BN¹¹⁺ at a bond length of 0.2: a lower bound from the local energy, built term by term

An electron moves around two fixed nuclei on the z axis: A, of charge 7, at z = −0.1, and B, of charge 5, at z = 0.1. Its distances are a from A and b from B. E is the ground-state energy. In atomic units, without the constant Coulomb energy between A and B,
  H = −∇²/2 + V, with V = −7/a − 5/b.
A large variational calculation gives E ≈ −49.7575 (computed), and the continuum starts at 0. The task is to prove a lower bound without a basis set.

Use the prolate spheroidal coordinates λ = 5(a + b) and μ = 5(a − b), and let p = λ² − μ², so that λ ≥ 1, −1 ≤ μ ≤ 1 and V = 20μ/p − 120λ/p. The lowest state is unique and has no nodes, so it is a function of λ and μ. With Δ = ∇²,
  |∇λ|² = 100(λ² − 1)/p, |∇μ|² = 100(1 − μ²)/p, ∇λ·∇μ = 0, Δλ = 200λ/p, Δμ = −200μ/p.

The local energy of φ = exp(−S) is
  W = Hφ/φ = V + ΔS/2 − |∇S|²/2.
For any state ψ of this form, integration by parts gives ⟨ψ|H − W|ψ⟩ = ∫|∇ψ − ψ∇φ/φ|²/2 ≥ 0, so E ≥ inf W (Barta's inequality). Here S must be finite inside the region. It may have cusps, but no kink across a surface, which would add a delta function to W. W is concave in the coefficients of S, so optimizing them is a convex problem with one constraint for each configuration, and only a few constraints are active. Adding a multiple of f to S changes W at the rate Δf/2 − ∇S·∇f. It can raise the best bound by at most its coefficient times the sum of these rates, weighted by the active constraints' Lagrange multipliers. Limits are for ε → 0⁺. Where W diverges, the constraint is that its leading coefficient is not negative, and the rates are those of that coefficient. The rates use the printed coefficients. Multipliers and optimized values are only computed. The multipliers add up to 1, apart from those where W diverges, and negligible ones are left out. “Proved” means that W ≥ the bound, with its denominators cleared, was verified rigorously for all configurations by Bernstein subdivision. Proved bounds are rounded down, and the gaps and their percentages come from the bounds and E as printed.

Start with S = αλ + βμ, for which
  W = −50α²(λ² − 1)/p − 50β²(1 − μ²)/p + 20(5α − 6)λ/p + 20(1 − 5β)μ/p.
With β = 0.2 and α = 1.2, E ≥ −72 is proved, which leaves a gap of 22 to the computed E.
At the optimum, the active constraints are:
  (1) λ = 3, μ = 1 (on the axis, 0.20 from B): W = −50α² + 75α/2 − 25β/2 − 85/2, multiplier 1
  (2) λ = 1, μ = ε − 1 (at A): εW → 50α + 50β − 70, multiplier 0.95
  (3) λ = 1 + ε, μ = 1 (at B): εW → 50α − 50β − 50, multiplier 0.7
Constraint (1) lies on μ = 1, where
  W = −50α² + 20(1 − 5β)/(λ² − 1) + 20(5α − 6)λ/(λ² − 1).

Each new term comes from a scan of simple ones, with constants sized from the variational wave function. Every candidate in turn is added, with all the coefficients roughly optimized, and one is picked by how much of the gap it closes, with a penalty for a long Δf. The other candidates shown are sampled afterwards, favouring those that gain, but leaving out any that beat it or nearly tie. Pairs of the candidates shown are tried too, though some may be skipped. A pair is kept only if it looks clearly better than those tried that include the term picked and have no tiny coefficient. The search also tries dropping a term that it added earlier, or changing any constant in it. These tries are reported only when they are adopted.

Round 1. About 40 candidates are tried for a term γf, including these:
  f = ln(4 + μ), Δf = (100(μ² − 1)/(4 + μ)² − 200μ/(4 + μ))/p.
  f = ln(3 − μ²), Δf = (200(3μ² − 1)/(3 − μ²) + 400(μ⁴ − μ²)/(3 − μ²)²)/p.
  f = ln(2 + μ), Δf = (100(μ² − 1)/(2 + μ)² − 200μ/(2 + μ))/p.
  f = ln(4 − μ), Δf = (200μ/(4 − μ) − 100(1 − μ²)/(4 − μ)²)/p.
  f = μ⁴, Δf = 400(3μ² − 5μ⁴)/p.
With all the coefficients optimized again:
  f | rates at (1), (2), (3) | weighted sum | best γ | bound
  ln(4 + μ) | −2.5, 17, −10 | 6.7 | 5.2 | −53.3
  ln(3 − μ²) | 13, 50, 50 | 96 | 0.42 | −52.6
  ln(2 + μ) | −4.2, 50, −17 | 31 | 1.1 | −55.5
  ln(4 − μ) | 4.2, −10, 17 | 6.6 | 5.8 | −51.5
  μ⁴ | −50, −200, −200 | −380 | −0.086 | −56.9
Keep ln(4 − μ), so that S = αλ + βμ + γ ln(4 − μ).
With γ = 6, β = 1.702 and α = 0.93, E ≥ −51.59 is proved, which leaves a gap of 1.8.
At the optimum, the active constraints are:
  (1) λ = 1.67, μ = 0.38 (0.13 from B): multiplier 0.78
  (2) λ = 1.67, μ = −1 (on the axis, 0.067 from A): multiplier 0.22
Constraint (2) lies on μ = −1, where
  W = −50α² + 20(5β − γ − 1)/(λ² − 1) + 20(5α − 6)λ/(λ² − 1).

Round 2. About 40 candidates are tried for a term δf, including these:
  f = ln(1.3 − μ), Δf = (200μ/(1.3 − μ) − 100(1 − μ²)/(1.3 − μ)²)/p.
  f = λμ², Δf = 200(λ − 2λμ²)/p.
  f = μ²/(5 + λ), Δf = (200(1 − 3μ²)/(5 + λ) − 200λμ²/(5 + λ)² + 200μ²(λ² − 1)/(5 + λ)³)/p.
  f = 1/(2 − μ), Δf = (200(1 − μ²)/(2 − μ)³ − 200μ/(2 − μ)²)/p.
  f = ln(20 + λ²), Δf = (200(3λ² − 1)/(20 + λ²) + 400(λ² − λ⁴)/(20 + λ²)²)/p.
  f = ln(0.5 + λ), Δf = (200λ/(0.5 + λ) − 100(λ² − 1)/(0.5 + λ)²)/p.
  f = ln(2 − μ), Δf = (200μ/(2 − μ) − 100(1 − μ²)/(2 − μ)²)/p.
With all the coefficients optimized again:
  f | rates at (1), (2) | weighted sum | best δ | bound
  ln(1.3 − μ) | −1.9, −24 | −6.8 | −0.069 | −51.11
  λμ² | 34, −190 | −15 | −0.017 | −51.39
  μ²/(5 + λ) | 3.1, −16 | −1.1 | −0.50 | −51.18
  1/(2 − μ) | 1.6, 6.2 | 2.6 | 0.24 | −50.98
  ln(20 + λ²) | 2.3, 3.4 | 2.5 | 0.41 | −50.55
  ln(0.5 + λ) | −7.1, −10 | −7.7 | −0.13 | −50.52
  ln(2 − μ) | 3.6, −19 | −1.4 | −0.56 | −50.96
Keep ln(0.5 + λ), so that S = αλ + βμ + γ ln(4 − μ) + δ ln(0.5 + λ).
With δ = −0.13, γ = 5.6, β = 1.617 and α = 0.99, E ≥ −50.53 is proved, which leaves a gap of 0.77.
At the optimum, the active constraints are:
  (1) λ = 2.03, μ = 0.38 (0.17 from B): multiplier 0.93
  (2) λ = 1, μ = 0.37 (between A and B, 0.063 from B): multiplier 0.07
  (3) λ = 1, μ = ε − 1 (at A): εW → 50α + 50β − 10γ + 100δ/3 − 70, multiplier 0.27
Constraint (2) lies on λ = 1, where
  W = 20(15α + 10δ − 18)/(3(1 − μ²)) + 20(1 − 5β)μ/(1 − μ²) + 100γμ/((1 − μ²)(4 − μ)) − 50γ/(4 − μ)² − 50(β − γ/(4 − μ))².

Round 3. Try other constants in the term ln(4 − μ), written as ln(1 + k − μ):
  k = 0.5: −54.65
  k = 1: −52.62
  k = 10: −50.10
Keep k = 10, so that S = αλ + βμ + γ ln(11 − μ) + δ ln(0.5 + λ).
With δ = −0.133, γ = 38.6, β = 3.746 and α = 0.985, E ≥ −50.12 is proved, which leaves a gap of 0.36.
At the optimum, the active constraints are:
  (1) λ = 2.04, μ = −0.58 (0.15 from A): multiplier 0.88
  (2) λ = 1, μ = 0.75 (between A and B, 0.025 from B): multiplier 0.06
  (3) λ = 1, μ = −0.57 (between A and B, 0.043 from A): multiplier 0.06

Round 4. About 35 candidates are tried for a term ηf, including these:
  f = μ⁴.
  f = λμ².
  f = ln(2 + μ).
  f = λ², Δf = 200(3λ² − 1)/p. It makes ε²W → −200η² at λ = 1/ε + 1, μ = 0, so η = 0.
  f = μ²/(5 + λ).
One more from the sample is left out, because its weighted sum of rates is unreliable.
With all the coefficients optimized again:
  f | rates at (1), (2), (3) | weighted sum | best η | bound
  μ⁴ | 29, 52, 160 | 38 | 0.0056 | −49.98
  λμ² | 8.5, −26, 99 | 12 | no gain (meaning under about 1% of what is left to gain)
  ln(2 + μ) | 1.3, −68, 5.9 | −2.6 | −0.086 | −49.95
  μ²/(5 + λ) | 1.39, −29.3, 7.07 | −0.11 | no gain
Keep ln(2 + μ), so that S = αλ + βμ + γ ln(11 − μ) + δ ln(0.5 + λ) + η ln(2 + μ).
With η = −0.09, δ = −0.135, γ = 42.3, β = 4.1219 and α = 0.9838, E ≥ −49.953 is proved, which leaves a gap of 0.20.
At the optimum, the active constraints are:
  (1) λ = 2.05, μ = −0.59 (0.15 from A): multiplier 0.43
  (2) λ = 2.03, μ = 0.55 (0.15 from B): multiplier 0.3
  (3) λ = 2.04, μ = −1 (on the axis, 0.10 from A): multiplier 0.12
  (4) λ = 1, μ = 0.54 (between A and B, 0.046 from B): multiplier 0.08
  (5) λ = 1, μ = −0.59 (between A and B, 0.041 from A): multiplier 0.07

Round 5. Try other constants in the term ln(0.5 + λ), written as ln(k + λ):
  k = 0.1: −50.046
  k = 0.2: −50.017
  k = 1: −49.895
  k = 3: −50.340
Keep k = 1, so that S = αλ + βμ + γ ln(11 − μ) + δ ln(1 + λ) + η ln(2 + μ).
With η = −0.09, δ = −0.208, γ = 42.2, β = 4.1127 and α = 0.999, E ≥ −49.901 is proved, which leaves a gap of 0.14.
At the optimum, the active constraints are:
  (1) λ = 1.55, μ = −0.59 (0.096 from A): multiplier 0.44
  (2) λ = 1.53, μ = 0.55 (0.098 from B): multiplier 0.38
  (3) λ = 1/ε + 1, μ = 0 (far away, in the midplane): W → −50α², multiplier 0.12
  (4) λ = 1.56, μ = −1 (on the axis, 0.056 from A): multiplier 0.06
Constraint (3) lies on λ = 1/ε + 1, where
  W → −50α².

Round 6. About 30 candidates are tried for a term ζf, including these:
  f = ln(1.3 + μ), Δf = (100(μ² − 1)/(1.3 + μ)² − 200μ/(1.3 + μ))/p.
  f = ln(1 + μ²), Δf = (200(1 − 3μ²)/(1 + μ²) + 400(μ⁴ − μ²)/(1 + μ²)²)/p.
  f = ln(5 + λ²), Δf = (200(3λ² − 1)/(5 + λ²) + 400(λ² − λ⁴)/(5 + λ²)²)/p.
  f = 1/(1.3 + μ), Δf = (200μ/(1.3 + μ)² + 200(1 − μ²)/(1.3 + μ)³)/p.
  f = ln(5 + λ² − μ²), Δf = (400(λ² − μ² − λ⁴ + μ⁴)/(5 + λ² − μ²)² − 200(2 − 3λ² − 3μ²)/(5 + λ² − μ²))/p.
  f = ln(3 − μ²).
With all the coefficients optimized again:
  f | rates at (1), (2), (3), (4) | weighted sum | best ζ | bound
  ln(1.3 + μ) | −9.3, −20, 0, 230 | 2.1 | no gain
  ln(1 + μ²) | −2.4, −9.8, 0, −70 | −9.0 | −0.012 | −49.824
  ln(5 + λ²) | 8.6, 9.4, 0, 12 | 8.1 | 0.0038 | −49.871
  1/(1.3 + μ) | 57, 14, 0, −780 | −16 | −0.00034 | −49.892
  ln(5 + λ² − μ²) | 6.4, 8.7, 0, 34 | 8.2 | 0.0030 | −49.875
  ln(3 − μ²) | −8.1, −4.0, 0, 70 | −0.88 | −0.054 | −49.854
Keep ln(1 + μ²), so that S = αλ + βμ + γ ln(11 − μ) + δ ln(1 + λ) + η ln(2 + μ) + ζ ln(1 + μ²).
With ζ = −0.012, η = −0.054, δ = −0.209, γ = 38.1, β = 3.7242 and α = 0.9982, E ≥ −49.827 is proved, which leaves a gap of 0.070.

In all, S = 0.9982λ + 3.7242μ + 38.1 ln(11 − μ) − 0.209 ln(1 + λ) − 0.054 ln(2 + μ) − 0.012 ln(1 + μ²)
gives E ≥ −49.827. The gap is 0.31% of the first one, and 0.14% of the binding energy. Optimized, all the terms give −49.824, and leaving out one that was added earlier would give:
  without ln(11 − μ): −51.47
  without ln(1 + λ): −50.91
  without ln(2 + μ): −49.929